Diffusion coefficient of an exclusion process with neighbour-dependent hopping

Each site of an infinite chain is empty (0) or holds a particle (1). Strings of adjacent sites change at these rates:
0100 ⇌ 0010: 1 both ways
0101 ⇌ 0011: 1 both ways
1100 ⇌ 1010: 2 both ways
In equilibrium the sites are independent, and 0, 1 have probabilities 1/2, 1/2. Particles are conserved, so there is no gap: if nothing else is conserved, hydrodynamics predicts that a wave of small wave number k relaxes at the rate Dk². Bound the Green–Kubo coefficient D.

Bounds are rounded outwards (lower ones down, upper ones up). Percentages come from the printed bounds, and the one after “at least” is rounded down.

The density is 1/2, and the particle number's variance per site is χ = 1/4. By the Varadhan–Spohn formula, Dχ is the infimum of ΣPc(d + δG)². The sum is over the forward moves, of probability P, rate c and particle displacement d, and δG is the change in any weighted count G of local patterns. G = 0 gives Dχ ≤ (1/16) + (1/16) + (1/16)(2) = 1/4, so D ≤ 1.

Upper bounds. Let N count a pattern, with * for any site. Scaling one count optimally removes b²/A, where b = ΣPc·d·δG and A = ΣPc·δG². For G = N(1*11) − N(11*1), the flux Pc splits by (d, δG) as (1, −1): 27/256, (1, 0): 27/256, (1, 1): 9/256, (1, 2): 1/256. The distinct gains from a pattern of up to 4 sites that contains no 0, alone or less its mirror image:
G | b | A | D ≤
N(11) | −1/16 | 3/16 | 0.9167
N(1*1) | 1/16 | 5/16 | 0.9500
N(111) | −1/32 | 3/32 | 0.9584
N(1111) | −1/64 | 3/64 | 0.9792
N(1*11) − N(11*1) | −1/16 | 5/32 | 0.9000
Together, N(1*11) − N(11*1) and N(11) have A = [[5,1], [1,6]]/32 and b = (−1/16, −1/16). The weights −A⁻¹b = (10/29, 8/29) remove b·A⁻¹b, and give D ≤ 0.8449.

Lower bounds. Take other reversible rates a, of either sign, on the same moves, such that forward minus backward rates in a window equal h(window less its last site) − h(window less its first). Then ΣPa·δG = 0 for every G, and Cauchy–Schwarz gives Dχ ≥ (ΣPad)²/Σ(Pa²/c).
With each rule padded to 4 sites, take a = 2 for 0100→0010, 1 for 0101→0011, 1 for 1100→1010. Then h = 2[*1*] − [*11] + [1*1] − [11*], where brackets test a pattern. So Dχ ≥ (1/4)²/(11/32), and D ≥ 8/11.
With each rule padded to 6 sites, take a = 3 for 001000→000100, 4 for 001001→000101, 4 for 101000→100100, 5 for 101001→100101, 2 for 001010→000110, 2 for 001011→000111, 3 for 101010→100110, 3 for 101011→100111, 2 for 011000→010100, 3 for 011001→010101, 2 for 111000→110100, 3 for 111001→110101. Then h = 3[**1**] + [**1*1] − [**11*] − [**111] − [*1**1] + 2[*1*1*] + [*1*11] − [*11**] − [*111*] − [1**1*] + [1*1**] + [11*1*] − [111**]. So Dχ ≥ (9/16)²/(105/64), and D ≥ 27/35.

Optimizing over all patterns, or all such rates, within a window:
sites | independent choices of a | D ≥ | D ≤ | seconds
2 | – | – | 0.9167 | <0.01
3 | – | – | 0.9167 | <0.01
4 | 1 | 0.7272 | 0.8419 | <0.01
5 | – | – | 0.8399 | 0.01
6 | 2 | 0.7722 | 0.8374 | 0.09
7 | – | – | 0.8369 | 0.09
8 | 5 | 0.8292 | 0.8366 | 0.5
10 | 14 | 0.8337 | – | 1

So 0.8337 ≤ D ≤ 0.8366, a width of 0.35% of the upper bound. The uncorrelated estimate G = 0 is too high by at least 19%. With the same rates at other densities (a on 8 sites, G on 7):
density | bound from G = 0 | D ≥ | D ≤
1/10 | 1.080 | 1.036 | 1.038
1/4 | 1.125 | 1.008 | 1.014
3/4 | 0.6250 | 0.5176 | 0.5199
9/10 | 0.2800 | 0.2401 | 0.2404